Bound states of a network with five attractive vertices and four leads

The wires are AC, DE, EH, GI of length 1; AB, BD, CF, EI, FG, FH of length 2. Half-infinite leads start at B, C, F and G. A continuous ψ has the energy ∫ψ′² + Σαψ(vertex)², with α = −1 at A, D, E, F and H; α = 0 at B, C and G; α = 2 at I. Count the levels λ = −κ² below the continuum, and bound them.

Bounds on λ and κ are rounded outwards (lower ones down, upper ones up), and for the supersolution κ coth κℓ is rounded down and κ/sinh κℓ up. Percentages and factors come from the printed bounds, and are rounded up.

For given vertex values, named after the vertices, the least energy is approached with ψ linear on the wires and nearly constant on the leads:

A²/2 + B² + 3C²/2 + D²/2 + 3E²/2 + F²/2 + 3G²/2 + H²/2 + 7I²/2 − AB − 2AC − BD − CF − 2DE − 2EH − EI − FG − FH − 2GI
= (1/2)(A − B − 2C)² + (1/2)(B − 2C − D)² − (5/2)(C + 2D/5 + F/5)² + (2/5)(D − 5E/2 + F/2)² + (3/2)(G − F/3 − 2I/3)² + (1/2)(H − 2E − F)² − 3(E + F/6 + I/6)² − (1/12)(F + 3I)² + (11/3)I².

With three negative squares, there are exactly three negative levels.

Cutting every wire at its midpoint lowers all levels, and forcing ψ = 0 at a vertex's neighbours raises the lowest. Either way, each attractive vertex is left at the centre of a star, whose κ solves one equation.

vertex | cut star | pinned star
A, D, H | κ[tanh(κ/2) + tanh(κ)] = 1, κ ≤ 0.888 | unbound: Σ1/ℓ = 3/2 ≥ 1
E | κ[2 tanh(κ/2) + tanh(κ)] = 1, κ ≤ 0.745 | unbound: Σ1/ℓ = 5/2 ≥ 1
F | κ[1 + 3 tanh(κ)] = 1, κ ≤ 0.445 | unbound: Σ1/ℓ = 3/2 ≥ 1

So λ₁ ≥ −0.789. No pinned star binds, though the network does.

For given vertex values, the least energy plus κ²∫ψ² is a quadratic form. Its matrix Q has the diagonal α + κ×(leads) + Σκ coth κℓ and the off-diagonals −κ/sinh κℓ. At κ = 0.69, (κ coth κℓ, κ/sinh κℓ) is (1.153, 0.925) for ℓ = 1; (0.783, 0.371) for ℓ = 2. Rounded down and applied to (9, 10, 5, 49, 45, 11, 4, 50, 6), Q gives

A: 0.936×9 − 0.371×10 − 0.925×5 = 0.089
B: 2.256×10 − 0.371×(9 + 49) = 1.042
C: 2.626×5 − 0.925×9 − 0.371×11 = 0.724
D: 0.936×49 − 0.371×10 − 0.925×45 = 0.529
E: 2.089×45 − 0.925×(49 + 50) − 0.371×6 = 0.204
F: 2.039×11 − 0.371×(5 + 4 + 50) = 0.54
G: 2.626×4 − 0.371×11 − 0.925×6 = 0.873
H: 0.936×50 − 0.925×45 − 0.371×11 = 1.094
I: 3.936×6 − 0.371×45 − 0.925×4 = 3.221

Such a positive vector with no negative row (a supersolution) makes Q positive semidefinite, so λ₁ ≥ −0.4761. In general Q has one negative pivot for each level below −κ². Take the pivots from A to I.

At κ = 0.679 they are 0.924, 2.08, 1.61, 0.854, 1.07, 1.92, 2.53, 0.038, 0.143, and at 0.678 the negative one is I's −0.36, so −0.4611 ≤ λ₁ ≤ −0.4596.
At κ = 0.366 they are 0.631, 1.21, 0.061, −0.737, 2.97, 0.824, 1.74, 0.056, 1.78, and at 0.365 the negative ones are D's −0.88 and I's −0.49, so −0.13396 ≤ λ₂ ≤ −0.13322.
At κ = 0.0579 they are 0.503, 0.568, −2.15, 0.417, −0.890, 0.845, 1.27, 0.043, 0.0096, and at 0.0578 the negative ones are C's −2.2, E's −0.89 and I's −0.024, so −0.003353 ≤ λ₃ ≤ −0.003340.

Against those upper bounds, κ² of the deepest cut stars overstates the binding energies by at most 72%, a factor of 6.0 and a factor of 237, and the supersolution, with κ set just above the numerical ground state's, overstates the first by at most 3.6%.

With R the inverse of the zero-energy form's matrix, changing one α by −1/Rᵥᵥ makes that form singular, and a level passes through zero.

vertex | α | Rᵥᵥ | the count becomes
A | −1 | −30/11 | 2 for α ≥ −19/30 ≈ −0.633
B | 0 | −32/11 | 2 for α ≥ 11/32 ≈ 0.344
C | 0 | −7/11 | 2 for α ≥ 11/7 ≈ 1.57
D | −1 | −90/11 | 2 for α ≥ −79/90 ≈ −0.878
E | −1 | −7/11 | 2 for α ≥ 4/7 ≈ 0.571
F | −1 | −105/11 | 2 for α ≥ −94/105 ≈ −0.895
G | 0 | −7/11 | 2 for α ≥ 11/7 ≈ 1.57
H | −1 | −35/11 | 2 for α ≥ −24/35 ≈ −0.686
I | 2 | 3/11 | 4 for α < −5/3